Bose–Hubbard model on the Shastry–Sutherland lattice at fixed chemical potential: moment bootstrap

Each site of the infinite Shastry–Sutherland lattice (a square lattice with orthogonal diagonals in every second square) holds any number of bosons, n = b†b. A site has 4 square bonds and 1 diagonal bond.
H = −Σ_square (b_i†b_j + h.c.) − ½ Σ_diagonal (b_i†b_j + h.c.) + 4 Σ n_i(n_i − 1) − 2 Σ n_i.
Bound e, the lowest energy per site over all particle numbers.

Bounds and proved ranges are rounded outwards (lower ends down, upper ends up). Gaps come from the rounded bounds.

For a first lower bound, dropping (b_i − b_j)†(b_i − b_j) ≥ 0 from every bond leaves 4n(n − 1) − (13/2)n on each site. For n = 0, 1, 2, … this convex function starts 0, −13/2, −5, 9/2, so e ≥ −13/2.

Trial states give the upper bounds −3.956 from a mean-field product with ⟨n⟩ = 1.10 and |⟨b⟩| = 0.95; −4.006 from a product of clusters of 4 sites.

The bootstrap works with the moments of a large periodic lattice's ground state, which stays a ground state when averaged over the space group, complex conjugation and the global phase. Let 1 be a neighbour of site 0 across a square bond and 2 be a neighbour across a diagonal bond, and average over the choices. Then
e = −2⟨n⟩ + 4⟨b†²b²⟩ − 4⟨b₀†b₁⟩ − ½⟨b₀†b₂⟩.
Minimizing this under constraints that the ground state obeys gives a lower bound. For any operators O, the matrix ⟨O†O′⟩ is positive (positivity), and ⟨[H, O]⟩ = 0 (stationarity). As no O can lower the energy, the matrix G(O, O′) = ½⟨O†[H, O′] + O′†[H, O]⟩ is positive too (stability). For example,
G(b, b) = 2⟨n⟩ − 8⟨b†²b²⟩ + 4⟨b₀†b₁⟩ + ½⟨b₀†b₂⟩
G(b†, b†) = −2 + 14⟨n⟩ + 8⟨b†²b²⟩ − 4⟨b₀†b₁⟩ − ½⟨b₀†b₂⟩
G(n, n) = 4⟨b₀†b₁⟩ + ½⟨b₀†b₂⟩
G(b², b²) = −4⟨b†²b²⟩ − 16⟨b†³b³⟩ + 8⟨b₀†²b₀b₁⟩ + ⟨b₀†²b₀b₂⟩
G(b†b², b†b²) = −6⟨b†²b²⟩ − 22⟨b†³b³⟩ − 8⟨b†⁴b⁴⟩ + 8⟨b₀†²b₀b₁⟩ + ⟨b₀†²b₀b₂⟩ + 4⟨b₀†³b₀²b₁⟩ + ½⟨b₀†³b₀²b₂⟩
G(b†², b†²) = 8 + 112⟨n⟩ + 100⟨b†²b²⟩ + 16⟨b†³b³⟩ − 16⟨b₀†b₁⟩ − 2⟨b₀†b₂⟩ − 8⟨b₀†²b₀b₁⟩ − ⟨b₀†²b₀b₂⟩
G(b, b†b²) = −6⟨b†²b²⟩ − 8⟨b†³b³⟩ + 4⟨b₀†²b₀b₁⟩ + ½⟨b₀†²b₀b₂⟩

The first rung is positivity for the operators 1, b₀², b₀³, and b, b† and n on site 0 and its 5 neighbours. Later rungs add stationarity and stability, which grow with the moments in use, and these groups of operators with their adjoints (not counting any that the first rung has):
hops (10 operators): b_i†b_j, n_j on bonds at site 0
far (22 operators): b within two steps
cubics (52 operators): b_i, n_i b_i, n_i b_j, b_i†b_j² on the hops' bonds
pairs (21 operators): b_i², b_i b_j there
quartics (31 operators): b_i†²b_i², b_i†²b_i b_j, n_i n_j there
integers: ⟨O†(n₀ − m)(n₀ − m − 1)O′⟩ is positive, for m = 0…3 and O of degree 2 or less
Each dual certificate is checked in interval arithmetic. Its residual is controlled by a priori bounds ⟨b†ᵏbᵏ⟩ ≤ 1.9, 1.5, 1.3, 1.3, … for k = 1, 2, …, which follow from G(bᵏ, bᵏ) ≥ 0.

Each row keeps the earlier constraints. Where there was a choice, the first column shows the gap that each candidate would leave, and the best was taken. Gaps to −4.006 are relative to the size of the best trial state's hopping energy, which is 4.11.
gap if added | added | moments | largest matrix | e ≥ | gap | seconds (other candidates excluded)
– | first rung | 15 | 7 | −6.891 | 70% | 0.02
– | stationarity and stability | 30 | 7 | −6.891 | 70% | 0.03
hops 17%, far 70%, cubics 16%, pairs 70%, quartics 51%, integers 61% | cubics | 167 | 32 | −4.646 | 16% | 0.1
hops 9.6%, far 15%, pairs 14%, quartics 9.5%, integers 12% | quartics | 387 | 38 | −4.396 | 9.5% | 0.2
hops 7.4%, far 8.5%, pairs 9.4%, integers 9.5% | hops | 1339 | 48 | −4.311 | 7.4% | 4
far 5.7%, pairs 7.4%, integers 7.4% | far | 1782 | 48 | −4.241 | 5.7% | 8
pairs 5.7%, integers 5.7% | integers | 1782 | 48 | −4.240 | 5.7% | 8
– | pairs | 1782 | 48 | −4.238 | 5.6% | 9
The last rung has 205 stationarity equations. Its gap is 11% without stability, 9.6%* without quartics, 7.9% without hops, 7.9% without cubics, 7.3% without far, 5.7% without integers, 5.7% without pairs and 5.7% without stationarity. An asterisk means that the solver stalled short of the optimum, and the entry is the best that was certified with those constraints or some of them.

Some optimal moments of the first and last rungs follow. They are uncertified, and quantities at an optimum use their unrounded values. Extremizing a moment on the last rung, with the energy held below the best trial state's, proves a range for it. A dash marks a first-rung moment that isn't in e, or a range that wasn't calculated.
moment | first rung | last rung | proved range
⟨n⟩ | 1.31 | 1.12 | 1.01 to 1.22
⟨b†²b²⟩ | 0.41 | 0.56 | 0.38 to 0.70
⟨b₀†b₁⟩ | 1.31 | 0.94 | 0.77 to 1.02
⟨b₀†b₂⟩ | 1.313 | 0.922 | –
⟨n₀n₁⟩ | – | 1.181 | –
⟨b†³b³⟩ | – | 0.117 | –
At the last optimum, G(b, b†b²)² ≤ G(b, b) G(b†b², b†b²) reads 0.996² ≤ 2.01 × 1.60. The density is strictly between 1 and 2, which excludes a Mott insulator of integer filling. In all, −4.238 ≤ e ≤ −4.006. Fitted to the last rung's moments, the operator A ≈ b₀ + 0.92n₀b₀ − 0.34 Σ_square b_j − 0.18 Σ_diagonal b_j + 0.035n₀ Σ_square b_j + 0.02n₀ Σ_diagonal b_j − 0.088 Σ_square n_j b_j − 0.058 Σ_diagonal n_j b_j has ⟨A†A⟩ = 0.0013 before rounding, against 1.1 for its first term alone, so its square is a nearly tight constraint.

With stationarity, stability, cubics, quartics and hops added, at other chemical potentials:
coefficient of Σ n | e ≥ | trial state's e | ⟨n⟩
2 | −0.87 | −0.69 | 0.37 to 0.70
0 | −2.33 | −2.06 | 0.67 to 1.00
−4 | −6.83 | −6.48 | 1.20 to 1.53
−6 | −9.87 | −9.48 | 1.46 to 1.79